An electron in a layer with a magnetic field and a Robin wall: local-energy bounds

In effective atomic units, H = −½ d²/dz² + 18(z − 0.5)² acts in the 1D continuum region 0 < z < 1, with ψ = 0 at z = 0 and ∂ψ/∂z = ½ψ at z = 1. A magnetic field B = 6 lies in the plane of the walls, and the momentum along them centres its parabola at z = 0.5. Bound E, the lowest level, from both sides.

Bounds, including intermediate ones, are rounded outwards (lower ones down, upper ones up). Gaps and shortfalls come from the printed numbers.

Since 4.5 − 18z + 18z² ≥ 0, and the lowest level without it is at least 0.6792, E ≥ 0.6792.

Put z = x and write ψ = f(x). On 0 < x < 1,
  Hf = [−f″ + (9 − 36x + 36x²)f]/2.
The boundary conditions are f(0) = 0 and f′(1) = ½f(1). If f > 0 inside, E lies between the extremes of the local energy e = Hf/f (Barta). For e to stay finite, f needs f″(0) = 0.

For f = a₀ + a₁x + a₂x² + a₃x³ that means a₀ = 0, a₂ = 0 and a₀ − a₁ − 3a₂ − 5a₃ = 0, so f = 5x − x³ = x(5 − x²). Then e = (51 − 180x + 171x² + 36x³ − 36x⁴)/(10 − 2x²), which is least near x = 0.50 and greatest at x = 1, so 0.63 ≤ E ≤ 5.25.

Degree 5 allows:
  f = x(3 + 3x² − 9x³ + 5x⁴) = 3x + 3x³ − 9x⁴ + 5x⁵,
  f′ = 3 + 9x² − 36x³ + 25x⁴,
  f″ = 18x − 108x² + 100x³,
  2·Hf = 9x + 35x³ − 189x⁴ + 477x⁵ − 504x⁶ + 180x⁷,
  e = (9 + 35x² − 189x³ + 477x⁴ − 504x⁵ + 180x⁶)/(6 + 6x² − 18x³ + 10x⁴).
Expand both polynomials in x^j(1 − x)^(6 − j):
j | numerator | denominator | ratio
0 | 9 | 6 | 1.50
1 | 54 | 36 | 1.50
2 | 170 | 96 | 1.77
3 | 131 | 126 | 1.04
4 | 255 | 82 | 3.11
5 | 77 | 26 | 2.96
6 | 8 | 4 | 2.00
The denominators are positive, so f has no other zero and e is a weighted mean of the ratios. Rows 3 and 4, rounded outwards, prove 1.03 ≤ E ≤ 3.11. Subdivision sharpens that to 1.50 ≤ E ≤ 2.57, with e least at x = 0.

Degree 9 does better:
  f = x(20 + 15x² − 58x³ + 31x⁴ − 7x⁵ + 42x⁶ − 45x⁷ + 14x⁸) = 20x + 15x³ − 58x⁴ + 31x⁵ − 7x⁶ + 42x⁷ − 45x⁸ + 14x⁹,
  f′ = 20 + 45x² − 232x³ + 155x⁴ − 42x⁵ + 294x⁶ − 360x⁷ + 126x⁸,
  f″ = 90x − 696x² + 620x³ − 210x⁴ + 1764x⁵ − 2520x⁶ + 1008x⁷,
  2·Hf = 90x − 24x² + 235x³ − 852x⁴ + 1143x⁵ − 747x⁶ + 738x⁷ − 2169x⁸ + 3258x⁹ − 2124x¹⁰ + 504x¹¹,
  e = (90 − 24x + 235x² − 852x³ + 1143x⁴ − 747x⁵ + 738x⁶ − 2169x⁷ + 3258x⁸ − 2124x⁹ + 504x¹⁰)/(40 + 30x² − 116x³ + 62x⁴ − 14x⁵ + 84x⁶ − 90x⁷ + 28x⁸).
Expand both polynomials in x^j(1 − x)^(10 − j):
j | numerator | denominator | ratio
0 | 90 | 40 | 2.2500
1 | 876 | 400 | 2.1900
2 | 4069 | 1830 | 2.2235
3 | 10964 | 4924 | 2.2266
4 | 18643 | 8490 | 2.1959
5 | 21035 | 9682 | 2.1726
6 | 16654 | 7384 | 2.2554
7 | 8297 | 3766 | 2.2031
8 | 2728 | 1256 | 2.1720
9 | 560 | 252 | 2.2222
10 | 52 | 24 | 2.1667
Rows 10 and 6, rounded outwards, prove 2.1666 ≤ E ≤ 2.2555.

The next level is Δ ≈ 9.90 higher. Polynomials fitted to flatten e about a numerical solution's energy, checked exactly, give:
degree | lower | upper | gap/Δ | seconds
5 | 1.84 | 2.49 | 0.066 | 0.009
7 | 2.160 | 2.244 | 0.0085 | 0.01
9 | 2.1984 | 2.2029 | 4.5e-4 | 0.02
11 | 2.20060 | 2.20086 | 2.6e-5 | 0.02
14 | 2.2007302 | 2.2007314 | 1.2e-7 | 0.03

At E ≈ 2.201 the eigenfunction's series begins x + 0.766x³ − 3x⁴ + 1.98x⁵, and f/20 begins x + 0.75x³ − 2.9x⁴ + 1.55x⁵. The printed f of degree 9 has ⟨z⟩ ≈ 0.6852, against 0.6855 for the eigenfunction (both uncertified). Its bounds are 0.0090 Δ apart, while its mean energy is only 6.7e-7 Δ above E (from unrounded values). The comparison bound falls short of the best upper bound by 0.15 Δ (potential's minimum).

Local-energy bounds on the same level as the outer wall moves:
outer wall's z | lower | upper
0.7 | 2.1057 | 2.1058
0.9 | 1.8841 | 1.8842
1 | 2.2007 | 2.2008
1.3 | 3.5197 | 3.5198
Enlarging the cavity from 0.9 to 1 raises the level, which couldn't happen with ψ = 0 on that wall.